The equation of state of the attractive Hubbard model on a chain with triangles and four sites per cell

Spin-½ electrons move on an infinite one-dimensional lattice with sites A, B, C and D in each cell. Each cell's bonds, with the far end's cell offset in brackets, are of three types:
  α: A–B, A–C, B–D, C–D
  β: A–D
  γ: A–D(1)
Coordination numbers are 4 for A and D, and 2 for B and C.

  H = −Σ_bonds t T_ij + Σ_sites U d_i,

with T_ij = Σ_σ (c†_iσ c_jσ + h.c.), n_i = n_i↑ + n_i↓ and d_i = n_i↑ n_i↓. Here t = 1 and U = −4. Let e(n) be the ground-state energy per site at n electrons per site. What do bounds on it prove about the chemical potential, the charge gap at n = 5/4 and phase separation?

Bounds are rounded outwards (lower ones down, upper ones up), and the lines' intercepts down. Percentages come from the printed numbers.

Lower bounds come from Anderson's argument. In a symmetry-averaged state equivalent terms have equal means, so one cell of H − μ Σ n_i has the same mean as any cluster operator h with the same total coefficient for each type of term. That mean is at least the lowest level of h over all particle numbers. The equivalent sites are A ~ D and B ~ C. The coefficients are optimized on the sites A0 B0 D0 D1, and then on A0 B0 C0 D0 A1 B1 C1 D1, there with T_ij and S_i·S_j allowed on further pairs (S_i the spin at i), in 4 s a point. Sites are named by position, so B1 is site B of cell 1. Upper bounds are from matrix-product states of bond dimension up to 56. The gap between the two is given relative to the energy that the upper bound gains over uncorrelated sites, filled at random so as to minimize just the on-site terms.

At n = 5/4, with sites numbered from 1 as listed, the coefficients on four sites, at μ = −1.17, round to
  h = −2.46 T_12 − 1.54 T_23 − T_13 − T_14 − 7.76 d_1 + 0.36 d_3 − 0.6 d_4 − 8 d_2 + 2.94 n_1 − 0.85 n_3 + 0.25 n_4 + 2.34 n_2.
With 0, 1, 2, … electrons the lowest levels are about 0.00, −2.30, −6.59, −6.83, −7.393, −7.391, −7.391, −6.67, −6.64. The proved minimum gives e ≥ [−7.3930 − 1.17 × 5]/4 ≥ −3.3108. A separate certificate, not shown, has less rounded coefficients, and its own minimum over all particle numbers gives −3.3107.

The table's other lower bounds, including all those on 8 sites, come from separate certificates that are not shown. Unless stated otherwise, what follows uses the better lower bound in each row. Each certificate holds at every density, as a line of slope μ below e(n).
n | lower bound, 4 sites | lower bound, 8 sites | upper bound | uncorrelated sites | gap | the better bound's line
1/8 | −0.4933 | −0.4728 | −0.4601 | −0.2500 | 6.0% | −0.0001 − 3.782n
1/4 | −0.9866 | −0.9455 | −0.9096 | −0.5000 | 8.8% | −0.065 − 3.522n
1/2 | −1.8997 | −1.7688 | −1.7403 | −1.0000 | 3.8% | −0.5338 − 2.47n
3/4 | −2.5490 | −2.2595 | −2.2295 | −1.5000 | 4.1% | −0.8143 − 1.927n
1 | −3.0000 | −2.7359 | −2.7113 | −2.0000 | 3.5% | −0.8559 − 1.88n
5/4 | −3.3107 | −3.1547 | −3.1269 | −2.5000 | 4.4% | −1.1835 − 1.577n
3/2 | −3.5716 | −3.5048 | −3.4974 | −3.0000 | 1.5% | −1.7663 − 1.159n
13/8 | −3.6875 | −3.6379 | −3.6286 | −3.2500 | 2.5% | −1.9707 − 1.026n
7/4 | −3.7918 | −3.7645 | −3.7562 | −3.5000 | 3.2% | −2.0583 − 0.975n
Exactly, e(0) = 0 and e(2) = −4.

Since e is convex, its slopes on either side of n lie between those of any chords to a lower and a higher density. The best chords give:
  n = 1/8: μ ≥ (−0.4728 − 0)/0.125 ≥ −3.79 and μ ≤ (−0.9096 + 0.4728)/0.125 ≤ −3.49
  n = 1/4: μ ≥ (−0.9455 − 0)/0.25 ≥ −3.79 and μ ≤ (−1.7403 + 0.9455)/0.25 ≤ −3.17
  n = 1/2: μ ≥ (−1.7688 + 0.9096)/0.25 ≥ −3.44 and μ ≤ (−2.7113 + 1.7688)/0.5 ≤ −1.88
  n = 3/4: μ ≥ (−2.2595 + 1.7403)/0.25 ≥ −2.08 and μ ≤ (−2.7113 + 2.2595)/0.25 ≤ −1.80
  n = 1: μ ≥ (−2.7359 + 1.7403)/0.5 ≥ −2.00 and μ ≤ (−3.1269 + 2.7359)/0.25 ≤ −1.56
  n = 5/4: μ ≥ (−3.1547 + 2.7113)/0.25 ≥ −1.78 and μ ≤ (−3.4974 + 3.1547)/0.25 ≤ −1.37
  n = 3/2: μ ≥ (−3.5048 + 3.1269)/0.25 ≥ −1.52 and μ ≤ (−3.7562 + 3.5048)/0.25 ≤ −1.00
  n = 13/8: μ ≥ (−3.6379 + 3.4974)/0.125 ≥ −1.13 and μ ≤ (−4 + 3.6379)/0.375 ≤ −0.96
  n = 7/4: μ ≥ (−3.7645 + 3.4974)/0.25 ≥ −1.07 and μ ≤ (−4 + 3.7645)/0.25 ≤ −0.94
The charge gap at n = 5/4, the jump of the slope, is at most −1.37 + 1.78 = 0.41. Chords cannot show that it is positive.

If two densities coexist, e is linear between them. That rules out these pairs, and any that enclose them:
  1/8 and 1/2: mixed with weights 2/3 and 1/3, they have energy at least −0.9048, but e(1/4) ≤ −0.9096;
  1/4 and 3/4: mixed with weights 1/2 and 1/2, they have energy at least −1.6025, but e(1/2) ≤ −1.7403;
  3/4 and 5/4: mixed with weights 1/2 and 1/2, they have energy at least −2.7071, but e(1) ≤ −2.7113;
  1 and 3/2: mixed with weights 1/2 and 1/2, they have energy at least −3.1204, but e(5/4) ≤ −3.1269;
  5/4 and 13/8: mixed with weights 1/3 and 2/3, they have energy at least −3.4769, but e(3/2) ≤ −3.4974;
  3/2 and 2: mixed with weights 1/2 and 1/2, they have energy at least −3.7524, but e(7/4) ≤ −3.7562.

At a given μ the density minimizes e − μn. A line a + sn and a trial value Φ of e − μn then require a + (s − μ)n ≤ Φ.
  At μ = −3.2 the state with n = 1/2 reaches −0.1403, so n ≥ (−0.1403 + 0.0001)/(−3.782 + 3.2) ≥ 0.24 and n ≤ (−0.1403 + 0.8143)/(−1.927 + 3.2) ≤ 0.53.
  At μ = −2.7 the state with n = 1/2 reaches −0.3903, so n ≥ (−0.3903 + 0.0650)/(−3.522 + 2.7) ≥ 0.39 and n ≤ (−0.3903 + 0.8143)/(−1.927 + 2.7) ≤ 0.55.
  At μ = −2.1 the state with n = 1/2 reaches −0.6903, so n ≥ (−0.6903 + 0.0650)/(−3.522 + 2.1) ≥ 0.43 and n ≤ (−0.6903 + 0.8143)/(−1.927 + 2.1) ≤ 0.72.
  At μ = −1.5 the state with n = 5/4 reaches −1.2519, so n ≥ (−1.2519 + 0.8559)/(−1.88 + 1.5) ≥ 1.04 and n ≤ (−1.2519 + 1.7663)/(−1.159 + 1.5) ≤ 1.51.